Casimir bounds for Ni₁₁ as a polyhedron of 3 triangles, 2 quadrilaterals, 1 pentagon and 2 hexagons

All 11 sites are Ni²⁺ (s = 1). H = Σ J Sᵢ·Sⱼ over 17 bonds (model values, cm⁻¹):
J = 20 on 1–2, 1–3, 1–5, 2–3, 3–4, 4–5, 4–11, 5–6, 6–7, 7–10, 9–10, 9–11
J = 10 on 2–8, 6–10, 7–8, 8–9, 10–11
Bound E₀, the lowest of its 177,147 energies, by splitting H into solvable pieces.

Bounds are rounded outwards (lower ones down, upper ones up). Gaps, the slack and its shares come from the printed numbers.

If H is a sum of pieces, E₀ is at least the sum of their lowest eigenvalues. S(A) sums the spins on the sites A, so S(A)² = Σ s(s+1) + 2Σ Sᵢ·Sⱼ. Two such spins of sizes a and b, coupled to c (written a ⊗ b → c), have S(A)·S(B) = [c(c+1) − a(a+1) − b(b+1)]/2. Images are under (1 3)(4 5)(6 11)(7 9).

Minimizing each bond, E₀ ≥ −12×20×1×(1 + 1) − 5×10×1×(1 + 1) = −580. That would need S₁₀·S(6,7,9,11) = −4×2 = −8, below its minimum −5.

A star is a site with some of its neighbours. A linear program shares the couplings among stars:
  10 S₁·S(2,3,5) ≥ −10×1×(3 + 1) = −40; likewise S₃·S(1,2,4)
  10 S₂·S(1,3,8) ≥ −10×1×(3 + 1) = −40
  10 S₄·S(3,5,11) ≥ −10×1×(3 + 1) = −40; likewise S₅·S(1,4,6)
  10 S₆·S(5,7,10) ≥ −10×1×(3 + 1) = −40; likewise S₁₁·S(4,9,10)
  10 S₇·S(6,8,10) ≥ −10×1×(3 + 1) = −40; likewise S₉·S(8,10,11)
  10 S₁₀·S(7,9) ≥ −10×1×(2 + 1) = −30
Pairs in several pieces get their full J: 2×10 = 20 on 1–2, 1–3, 1–5, 4–5, 4–11, 6–7, 7–10 (and pairs equivalent by symmetry). So E₀ ≥ −2×40 − 40 − 2×40 − 2×40 − 2×40 − 30 = −390. No weights do better: ⟨Sᵢ·Sⱼ⟩ = −1 on 1–2, 1–5, 2–3, 3–4, 6–10, 7–8, 8–9, 10–11; −2 on 1–3, 2–8; −1.5 on 4–5, 4–11, 5–6, 6–7, 7–10, 9–10, 9–11 obeys all such inequalities at this energy. But it makes S(1,2,3)² = 6 + 2×(−2×1 − 2) = −2, below its minimum 0.

Adding triangles:
  10 S₄·S(3,5,11) ≥ −10×1×(3 + 1) = −40; likewise S₅·S(1,4,6)
  10 S₇·S(6,8,10) ≥ −10×1×(3 + 1) = −40; likewise S₉·S(8,10,11)
  10 S(1,2,3)² ≥ 0
  10 S₄·S(3,11) ≥ −10×1×(2 + 1) = −30; likewise S₅·S(1,6)
  5 S(6,7,10)² ≥ 0; likewise S(9,10,11)²
  10 S₂·S₈ ≥ −10×1×(1 + 1) = −20
Pairs in several pieces get their full J: 2×10 = 20 on 1–5, 4–5, 4–11, 6–7, 7–10 (and pairs equivalent by symmetry). Subtract the squares' s(s+1) terms, 60×2 = 120. So E₀ ≥ −2×40 − 2×40 − 2×30 − 20 − 120 = −360. Bicliques such as S(1,4)·S(3,5) gain nothing.

S(A)², S(B)² and S(A)·S(B) commute, so mixed pieces are solvable too, bonded or not:
  10 S₂·S(1,3,8) + 1.675 S(1,3,8)² is least at 1 ⊗ 2 → 1: 10×(−3) + 1.675×6 = −19.95
  10 S₄·S(3,5,11) ≥ −10×1×(3 + 1) = −40; likewise S₅·S(1,4,6)
  15 S₇·S(6,8,10) + 2.5 S(6,8,10)² is least at 1 ⊗ 3 → 2: 15×(−4) + 2.5×12 = −30 [2 images]
  −5 S₈·S(6,7,10) + 2.5 S(6,7,10)² is least at 1 ⊗ 1 → 2: −5×1 + 2.5×2 = 0 [2 images]
  10 S₂·S(1,3) + 8.325 S(1,3)² is least at 1 ⊗ 1 → 0: 10×(−2) + 8.325×2 = −3.35
  10 S₄·S(3,11) ≥ −10×1×(2 + 1) = −30; likewise S₅·S(1,6)
  −3.35 S₁·S₈ ≥ −3.35×1×1 = −3.35; likewise S₃·S₈
Pairs in several pieces get their full J: 2×10 = 20 on 1–2, 1–5, 4–5, 4–11; 16.65 + 3.35 = 20 on 1–3; 3.35 − 3.35 = 0 on 1–8; 15 + 5 = 20 on 6–7, 7–10; 5 − 5 = 0 on 6–8; 2×5 = 10 on 6–10; 15 − 5 = 10 on 7–8; 2×5 − 2×5 = 0 on 8–10 (and pairs equivalent by symmetry). Subtract the squares' s(s+1) terms, 51.675×2 = 103.35. So E₀ ≥ −19.95 − 2×40 − 2×30 − 3.35 − 2×30 − 2×3.35 − 103.35 = −333.35.

Any state's mean energy bounds E₀ from above. A collinear state with 2, 3, 5, 7, 9, 11 down frustrates 2–3, 6–10, 9–11 and gives −10×20 − 4×10 + 10 + 2×20 = −190. In a coupled state Sᵢ acts as gᵢS(A) (projection theorem), with g = 1 at first. Joining A to B adds the energy K times the product S(A)·S(B), where K = Σ J gᵢgⱼ over the bonds between them:
  Align S(1,6) to 2: g = 1/2.
  Align S(3,11) to 2: g = 1/2.
  Align S(7,9) to 2: g = 1/2.
  S(7,9) with S₁₀, 2 ⊗ 1 → 1: product (2 − 6 − 2)/2 = −3, K = 2×20×(1/2) = 20, energy −60; g scales by (6 − 3)/2 = 3/2 and −1/2.
  S(1,6) with S₅, 2 ⊗ 1 → 1: product (2 − 6 − 2)/2 = −3, K = 2×20×(1/2) = 20, energy −60; g scales by (6 − 3)/2 = 3/2 and −1/2.
  S₂ with S(7,9,10), 1 ⊗ 1 → 2: product (6 − 2 − 2)/2 = 1, K = 0, energy 0; g scales by 1/2 and 1/2.
  S(2,7,9,10) with S₈, 2 ⊗ 1 → 1: product (2 − 6 − 2)/2 = −3, K = 10×(1/2) + 2×10×(3/8) = 12.5, energy −37.5; g scales by (6 − 3)/2 = 3/2 and −1/2.
  S(3,11) with S₄, 2 ⊗ 1 → 1: product (2 − 6 − 2)/2 = −3, K = 2×20×(1/2) = 20, energy −60; g scales by (6 − 3)/2 = 3/2 and −1/2.
  S(1,5,6) with S(3,4,11), 1 ⊗ 1 → 1: product (2 − 2 − 2)/2 = −1, K = 20×(3/4)×(3/4) + 20×(−1/2)×(−1/2) = 16.25, energy −16.25; g scales by 1/2 and 1/2.
  S(1,3,4,5,6,11) with S(2,7,8,9,10), 1 ⊗ 1 → 0: product (0 − 2 − 2)/2 = −2, K = 2×20×(3/8)×(3/4) + 2×20×(3/8)×(9/16) + 2×10×(−3/8)×(3/8) = 16.875, energy −33.75.
So E₀ ≤ −3×60 − 37.5 − 16.25 − 33.75 = −267.5, with S = 0.

method | certified E₀ | relative gap to −294.59
17 bonds | ≥ −580.00 | 96.9%
+ 51 stars | ≥ −390.00 | 32%
+ 3 triangles | ≥ −360.00 | 22%
+ 2 bicliques | ≥ −360.00 | 22%
12 pieces as above | ≥ −333.35 | 13%
best mixed pieces found on pairs, ≤ 6 connected sites, stars or bicliques (0.4 s) | ≥ −330.68 | 12%
SDP, ⟨O†O⟩ ≥ 0 for O linear in the spins (31 moments, <0.1 s) | ≥ −425.26 | 44%
SDP, O quadratic (827 moments, 0.8 s) | ≥ −304.12 | 3.2%
collinear | ≤ −190.00 | 36%
coupled | ≤ −267.50 | 9.2%
matrix-product state (51 multiplets kept, S = 0, 0.9 s) | ≤ −294.59 | 0

Uncertified ⟨Sᵢ·Sⱼ⟩, averaged over images, in the matrix-product state (coupled state in brackets): −0.481 (−0.563) on 1–2, −1.187 (−0.563) on 1–3, −1.299 (−1.500) on 1–5, −1.460 (−1.500) on 2–8, −0.988 (−0.250) on 4–5, −1.416 (−1.500) on 4–11, −1.001 (−0.422) on 6–7, 0.285 (0.281) on 6–10, −1.040 (−1.125) on 7–8, −1.337 (−1.500) on 7–10. The last split's slack, −294.59 + 333.35 = 38.76, divides among its pieces by how far their means in that state (from unrounded correlations) exceed their minima:
piece | mean | minimum | share with images
−5 S₈·S(6,7,10) + 2.5 S(6,7,10)² | 4.0 | 0 | 21%
10 S₂·S(1,3) + 8.325 S(1,3)² | 3.9 | −3.35 | 19%
10 S₄·S(3,5,11) | −37.0 | −40 | 15%
10 S₄·S(3,11) | −27.16 | −30 | 15%
−3.35 S₁·S₈ | −0.9 | −3.35 | 13%
10 S₂·S(1,3,8) + 1.675 S(1,3,8)² | −16.3 | −19.95 | 9%
15 S₇·S(6,8,10) + 2.5 S(6,8,10)² | −28.3 | −30 | 9%
Rounding makes the shares total 101%.